Freezing one spin at a time: a lower bound for an acyclic C₁₄H₁₆ dianion in the Hubbard model

The neutral parent is C₁₄H₁₆, with the SMILES [CH2]C(=C)C(=C)C(=C)C([CH2])=C(C=C)C=C. Its 14 carbons, numbered in that order, have one π orbital each, and the 13 bonds are 1–2–3, 4–5, 6–7, 8–9, 10–11–12, 13–14, 2–4, 4–6, 6–8, 8–10 and 10–13. The Hamiltonian is H = −t Σ hᵢⱼ + U Σ nᵢ↑nᵢ↓, where hᵢⱼ = Σσ (c†ᵢσ cⱼσ + h.c.) hops along a bond. Here t = 1 and U = 4, so energies are in units of t.

We bound E₀, the lowest energy of this finite lattice model with 16 π electrons, from below using only 14×14 matrices.

Bounds are rounded outwards (lower ones down, upper ones up), unless marked “about”. Gaps and percentages come from the printed numbers.

The Hückel levels are ±2.288, ±1.932, ±1.414, ±1, ±0.874, ±0.518 and 0 (twice), so 16 free electrons close a shell below a gap of 0.518. Minimizing the one-body part and the interaction separately gives about −8.05. From above, the best determinant found, with Sᶻ = 1, gives 0.375 and a matrix-product state of bond dimension 200 gives E₀ ≤ −1.384, a correlation energy of 1.759.

Every multiplet has a state with eight electrons of each spin. Write H = H↑ + H↓, where H↑ has the up spins' one-body terms and half of the interaction. The down electrons don't move in H↑ (a Falicov–Kimball model), so its minimum is found by freezing them on eight atoms, raising those by 2, and filling the lowest eight levels. H↓ has the same minimum. There are 3,003 patterns, in 1,355 symmetry classes, and all were bounded in interval arithmetic in 0.1 s. These are the lowest eight and the highest two. A bond is cut if just one of its ends holds a frozen electron.

frozen on | equivalent patterns | bonds cut | moving electrons there | energy ≥
{2, 4, 5, 6, 8, 10, 11, 13} | 1 | 6 | 2.64 | −1.5037
{2, 4, 5, 6, 7, 8, 11, 13} | 1 | 8 | 2.72 | −1.4970
{2, 4, 5, 6, 8, 9, 11, 13} | 1 | 8 | 2.70 | −1.4884
{2, 4, 6, 7, 8, 10, 11, 13} | 1 | 6 | 2.66 | −1.4872
{2, 5, 6, 7, 8, 10, 11, 13} | 1 | 8 | 2.70 | −1.4598
{2, 4, 5, 7, 8, 10, 11, 13} | 1 | 8 | 2.70 | −1.4466
{2, 5, 6, 8, 9, 10, 11, 13} | 1 | 8 | 2.69 | −1.4330
{1, 2, 4, 6, 7, 8, 11, 13} | 2 | 8 | 2.68 | −1.4292
{1, 3, 5, 7, 9, 11, 12, 14} | 2 | 7 | 3.18 | −0.0292
{1, 3, 5, 7, 9, 10, 12, 14} | 1 | 10 | 3.25 | 0.0825

With {2, 4, 5, 6, 8, 10, 11, 13} frozen, the filled levels are −0.896, −0.749, −0.537, −0.414, −0.332, 0, 0.625 and 0.798, and the next is 1.820. Before rounding, the filled levels add up to the table's first energy, so E₀ ≥ 2×(−1.5037) = −3.0074. That closes 76% of the distance from −8.05 to the upper bound and leaves 92% of the correlation energy.

Nothing yet makes the frozen and the moving electrons share one density, as the two spins do at Sᶻ = 0 in any multiplet. Adding Σ wᵢ(nᵢ↑ − nᵢ↓) to H↑ and subtracting it from H↓ leaves H unchanged, and keeps the halves mirror images. A moving electron now pays wᵢ and a frozen one −wᵢ. The table gives mean densities per spin and atom for the pattern above, each rounded on its own, and tuned values of w, with w₁ = 0.

equivalent atoms | frozen | moving | trial state | w
1, 3 | 0 | 0.91 | 0.65 | 0
2 | 1 | 0.27 | 0.63 | −0.2
4 | 1 | 0.51 | 0.53 | −0.18
5 | 1 | 0.25 | 0.54 | −0.04
6 | 1 | 0.28 | 0.52 | −0.18
7 | 0 | 0.88 | 0.52 | −0.02
8 | 1 | 0.30 | 0.56 | −0.18
9 | 0 | 0.89 | 0.56 | −0.03
10 | 1 | 0.53 | 0.63 | −0.14
11, 13 | 1 | 0.25 | 0.55 | −0.15
12, 14 | 0 | 0.89 | 0.56 | −0.05

lowest patterns now | bonds cut | filled levels' sum ≥ | Σw over the pattern | energy ≥
{2, 5, 7, 8, 11, 12, 13, 14} | 10 | −1.8776 | −0.84 | −1.0376
{2, 5, 6, 7, 8, 11, 12, 13} | 10 | −2.0062 | −0.97 | −1.0362
{1, 4, 7, 8, 11, 12, 13, 14} | 10 | −1.8159 | −0.78 | −1.0359
{2, 5, 6, 7, 8, 10, 12, 13} | 9 | −1.9936 | −0.96 | −1.0336
{2, 4, 5, 7, 8, 11, 12, 13} | 10 | −2.0027 | −0.97 | −1.0327
{2, 5, 6, 7, 8, 10, 11, 13} | 8 | −2.0923 | −1.06 | −1.0323

So E₀ ≥ 2×(−1.0376) = −2.0752, and the gap shrinks by 57%, to 39% of the correlation energy. For other U and electron numbers N the same steps give:

U | N | a lowest pattern at w = 0 | bonds cut | E₀ ≥ | with tuned w | E₀ ≤ (determinant)
−4 | 16 | {1, 3, 5, 6, 9, 10, 12, 14} | 12 | −40.344 | −40.052 | −37.706
0.5 | 16 | {2, 4, 5, 6, 7, 8, 11, 13} | 8 | −14.107 | −13.817 | −13.713
2 | 16 | {2, 4, 5, 6, 7, 8, 11, 13} | 8 | −8.880 | −8.090 | −6.823
8 | 16 | {2, 4, 5, 6, 8, 10, 11, 13} | 6 | 6.565 | 7.719 | 10.740
16 | 16 | {2, 4, 5, 6, 8, 10, 11, 13} | 6 | 23.592 | 24.671 | 27.610
4 | 14 | {1, 3, 4, 7, 8, 11, 13} | 13 | −8.546 | −8.546 | −5.989
4 | 18 | {2, 4, 6, 8, 10, 11, 12, 13, 14} | 5 | 3.528 | 4.817 | 7.235